Sturmian bounds for He₂H₈¹¹⁺ as a bicapped square antiprism

Nuclei 1–4 (charge 1) are at height z = 0.36, 0.42 from the z axis, at azimuths 0°, 90°, 180° and 270°; nuclei 5–8 (charge 1) are at height z = −0.36, 0.42 from the z axis, at azimuths 45°, 135°, 225° and 315°; nucleus 9 (charge 2) is at (0,0,0.84); nucleus 10 (charge 2) is at (0,0,−0.84). They are held fixed. An electron in ℝ³, at distances r₁, …, r₁₀ from them, has H = −½Δ − 1/r₁ − … − 1/r₈ − 2/r₉ − 2/r₁₀ in atomic units. We enclose its ground energy E.

Bounds are rounded outwards (lower ones down, upper ones up), and the ratios Mv/v up for E's lower bound and down for its upper one. Gaps and percentages of −E come from the printed bounds.

The point group D₄d makes the sites within {1–8} and {9,10} equivalent. The table gives the distances Rᵢⱼ, the potential of the other charges Zⱼ, and ⟨H⟩ (rounded up) in each nucleus's own 1s orbital. Distances, overlaps and matrices are shown rounded, but used unrounded.
site | to 1–8 | to 9,10 | Σ Zⱼ/Rᵢⱼ | 1s energy
1 | 0.594 (×2), 0.789 (×2), 0.84, 1.06 (×2) | 0.638, 1.27 | 13.7 | −9.02
9 | 0.638 (×4), 1.27 (×4) | 1.68 | 10.6 | −11.4
Site 9 gives E ≤ −11.4, and merging all 12 units of charge gives E ≥ −72.

In the inner product of −½Δ + k²/2, k/rᵢ = Σₙ Pᵢₙ/n, where Pᵢₙ projects on the n² Sturmians of shell n about site i (hydrogen orbitals, all with exponent k). So H ≥ −k²/2 exactly when K = Σ ZᵢPᵢₙ/n is at most k (Birman–Schwinger). Past shell N, replacing 1/n by 1/(N+1) raises K and gives a lower bound on E, while replacing it by 0 gives an upper bound. As Σₙ Pᵢₙ = 1, either leaves a finite matrix.

For N = 1, K ≤ 6 + ½Σ ZᵢPᵢ₁, and that sum's nonzero eigenvalues are those of Mᵢⱼ = S(Rᵢⱼ)Zⱼ, with the overlap S(R) = (1+kR)e^(−kR). For a positive v, the top one lies between the least and greatest (Mv)ᵢ/vᵢ (Collatz–Wielandt). At k = 7.1, S(0.594) = 0.077, S(0.638) = 0.060, S(0.789) = 0.024, S(0.84) = 0.018, S(1.06) = 0.0046, S(1.27) = 0.0012 and the rest are under 0.0005. Here are M, with its columns summed over equivalent sites, and a v:
M | 1–8 | 9,10 | v | Mv/v
1 | 1.230 | 0.122 | 1 | 1.474
9 | 0.244 | 2.000 | 2 | 2.122
So K ≤ 6 + 2.122/2 ≤ 7.1, and E ≥ −25.205.
For the upper bound, K ≥ Σ ZᵢPᵢ₁. At k = 3.5, S(0.594) = 0.385, S(0.638) = 0.347, S(0.789) = 0.238, S(0.84) = 0.208, S(1.06) = 0.116, S(1.27) = 0.064 and S(1.68) = 0.019. Here are M, with its columns summed over equivalent sites, and a v:
M | 1–8 | 9,10 | v | Mv/v
1 | 2.686 | 0.821 | 1 | 3.506
9 | 1.642 | 2.038 | 1 | 3.680
So K reaches 3.506 ≥ 3.5, and E ≤ −6.125.

More shells, with k tuned, give these bounds in interval arithmetic. Only functions invariant under D₄d are needed, as the ground state is positive.
N | functions | tail 12/(N+1) | lower | upper | gap/(−E) | time
1 | 2 | 6 | −24.7 | −6.2 | 125% | 40 ms
2 | 7 | 4 | −16.5 | −10.4 | 41% | 30 ms
3 | 16 | 3 | −15.2 | −13.2 | 14% | 30 ms
4 | 30 | 12/5 | −14.90 | −14.36 | 3.6% | 30 ms
6 | 80 | 12/7 | −14.823 | −14.748 | 0.51% | 50 ms
8 | 166 | 4/3 | −14.812 | −14.787 | 0.17% | 70 ms
12 | 488 | 12/13 | −14.8058 | −14.7977 | 0.055% | 0.5 s
16 | 1076 | 12/17 | −14.8042 | −14.8003 | 0.026% | 2.6 s
19 | 1740 | 3/5 | −14.8037 | −14.8012 | 0.017% | 7.0 s
From N = 12 to 19 the gap falls like N^−2.6. The upper bound passes site 9's −11.4 by N = 3. An uncertified Ritz calculation in 484 Gaussians gives −14.8025.

A cut only misprices the weight beyond it. Here, uncertified, are the N = 19 trial state's weights ⟨Pᵢₙ⟩ in percent, the Gaussians' ⟨1/rᵢ⟩ = −∂E/∂Zᵢ, and the same derivative of the N = 2 lower bound.
site | n=1 | 2 | 3 | 4 | 5 | n>5 | ⟨1/rᵢ⟩ | at N=2
1 | 15.3 | 36.8 | 32.0 | 11.7 | 2.7 | 1.5 | 1.59 | 1.87
9 | 10.6 | 23.0 | 29.3 | 20.7 | 10.1 | 6.3 | 1.32 | 2.32
So ⟨−½Δ⟩ ≈ −14.80 + 8×1.59 + 4×1.32 ≈ 3.2. Cutting only some sites from 12 shells to 2 drops the lower bound from −14.81 to −15.45 for {1–8} (4.3% of −E) and −15.43 for {9,10} (4.2%).

Changing the charge of {9,10}, at N = 12:
charge | E
0.5 | [−11.0451, −11.0418]
1 | [−12.2605, −12.2567]
1.5 | [−13.5101, −13.5051]
2 | [−14.8058, −14.7977]
2.5 | [−16.167, −16.151]
3 | [−17.627, −17.592]
E is concave in it, with slope −2⟨1/r₉⟩. So the chords from 2 to 1.5 and 2.5 prove 1.2 ≤ ⟨1/r₉⟩ ≤ 1.37.